A quantum dot of six unit cubes in two layers

Layer 1:
· · A ·
B C D E

Layer 2:
· · · ·
F · · ·

Layers are stacked along z, with x to the right and y up the page. Bound the lowest eigenvalue λ of the continuum −∇² in the union of A to F, with ψ = 0 on its surface. Is the seven-point finite-difference eigenvalue a bound here?

Bounds are rounded outwards (lower ones down, upper ones up). Gaps come from the printed bounds.

Enlarging the dot lowers λ, so the enclosing 4×2×2 box gives λ ≥ π²(1/16 + 1/4 + 1/4) ≥ 5.551. The ball of the same volume 6, with a radius just under 1.1273, lies lower too (Faber–Krahn), so λ ≥ π²/1.1273² ≥ 7.766. Along a wall-to-wall chord of length ℓ, the kinetic energy is at least π²/ℓ² per unit probability. Summed over the axis-parallel chords through a point, 1/ℓ² is 1/16 + 1/4 + 1 = 21/16 in B and D; 1/16 + 1 + 1 = 33/16 in C and E; 1/4 + 1 + 1 = 9/4 in A and F. So λ ≥ 21π²/16 ≥ 12.95.

A plane section, which costs at least its own lowest level (certified separately), can replace two of the chords. Each cube then pays for its section and for the chord normal to it.

normal | sections and their lower bounds | a cheapest cube | λ ≥
x | AD, BF 12.33; C, E 19.73 | B: 12.33 + π²/16 | 12.94
y | BCDEF 9.31; A 19.73 | D: 9.31 + π²/4 | 11.77
z | ABCDE 8.03; F 19.73 | B: 8.03 + π²/4 | 10.49

The inscribed 4×1×1 box BCDE gives λ ≤ 33π²/16 ≤ 20.36. A better trial state mixes the normalized ground states of three boxes, each extended by zero: u₁ on BCDE (4×1×1, level 20.36), u₂ on AD (1×2×1, level 22.21) and u₃ on BF (1×1×2, level 22.21). Where they overlap, (∫uᵢuⱼ, ∫∇uᵢ·∇uⱼ) is (0.347, 4.51) for u₁u₂; (0.144, 1.87) for u₁u₃. These are rounded to the safe side, and ψ = 10u₁ + 6u₂ + 3u₃ has ∫ψ² ≥ 195.28 and ∫|∇ψ|² ≤ 3688.85, so λ ≤ 18.90.

Hersch's method gives each shared face its own number p, and adds p∫ψ² over that face to the energy on one side and −p∫ψ² on the other, which changes nothing in total. Each cube then separates into intervals with these Robin coefficients at their ends (∞ at walls), and λ is at least the lowest cube's level. The table gives each interval's two coefficients and its ground state, with rounded constants and coordinates measured within the cube, and adds up the exact levels, each rounded down.

cube | x ends: ground state | y | z | level ≥
A | (∞, ∞): sin(πx) | (−1.7, ∞): sinh(1.55(1−y)) | (∞, ∞): sin(πz) | 9.86 − 2.42 + 9.86 = 17.30
B | (∞, 0): sin(πx/2) | (∞, ∞): sin(πy) | (∞, 1.7): sin(2.22z) | 2.46 + 9.86 + 4.94 = 17.26
C | (0, −1.4): cosh(1.54x) | (∞, ∞): sin(πy) | (∞, ∞): sin(πz) | −2.36 + 9.86 + 9.86 = 17.36
D | (1.4, 1.7): cos(1.56x − 0.73) | (∞, 1.7): sin(2.22y) | (∞, ∞): sin(πz) | 2.43 + 4.94 + 9.86 = 17.23
E | (−1.7, ∞): sinh(1.55(1−x)) | (∞, ∞): sin(πy) | (∞, ∞): sin(πz) | −2.42 + 9.86 + 9.86 = 17.30
F | (∞, ∞): sin(πx) | (∞, ∞): sin(πy) | (−1.7, ∞): sinh(1.55(1−z)) | 9.86 + 9.86 − 2.42 = 17.30

Hence λ ≥ 17.23, set by D, which beats the planes' 12.94. Subdividing tightens this. Each row below uses the optimal p on its grid for the lower bound, and Rayleigh–Ritz with piecewise triquadratic functions for the upper one. Graded parts grow as 1:3:5 from both ends.

parts per side | numbers p | functions | lower | upper | gap/upper | time
1 | 5 | 11 | 17.28 | 18.31 | 5.6% | 9 ms
2 equal | 92 | 207 | 17.39 | 18.12 | 4.0% | 30 ms
4 equal | 944 | 2303 | 17.65 | 17.98 | 1.8% | 0.2 s
4 graded | 944 | 2303 | 17.73 | 17.97 | 1.3% | 0.2 s
6 graded | 3420 | 8591 | 17.82 | 17.94 | 0.67% | 1.0 s

On a box, the seven-point Laplacian always underestimates λ. On this region it gives, in floating point:

spacing | inner points | eigenvalue | verdict
1/2 | 11 | 15.79 | too low
1/3 | 68 | 17.13 | too low
1/4 | 207 | 17.56 | too low
1/6 | 875 | 17.83 | inside the enclosure
1/8 | 2303 | 17.90 | inside the enclosure
1/12 | 8591 | 17.94 | inside the enclosure

So it is not an upper bound, and these grids don't refute it as a lower one.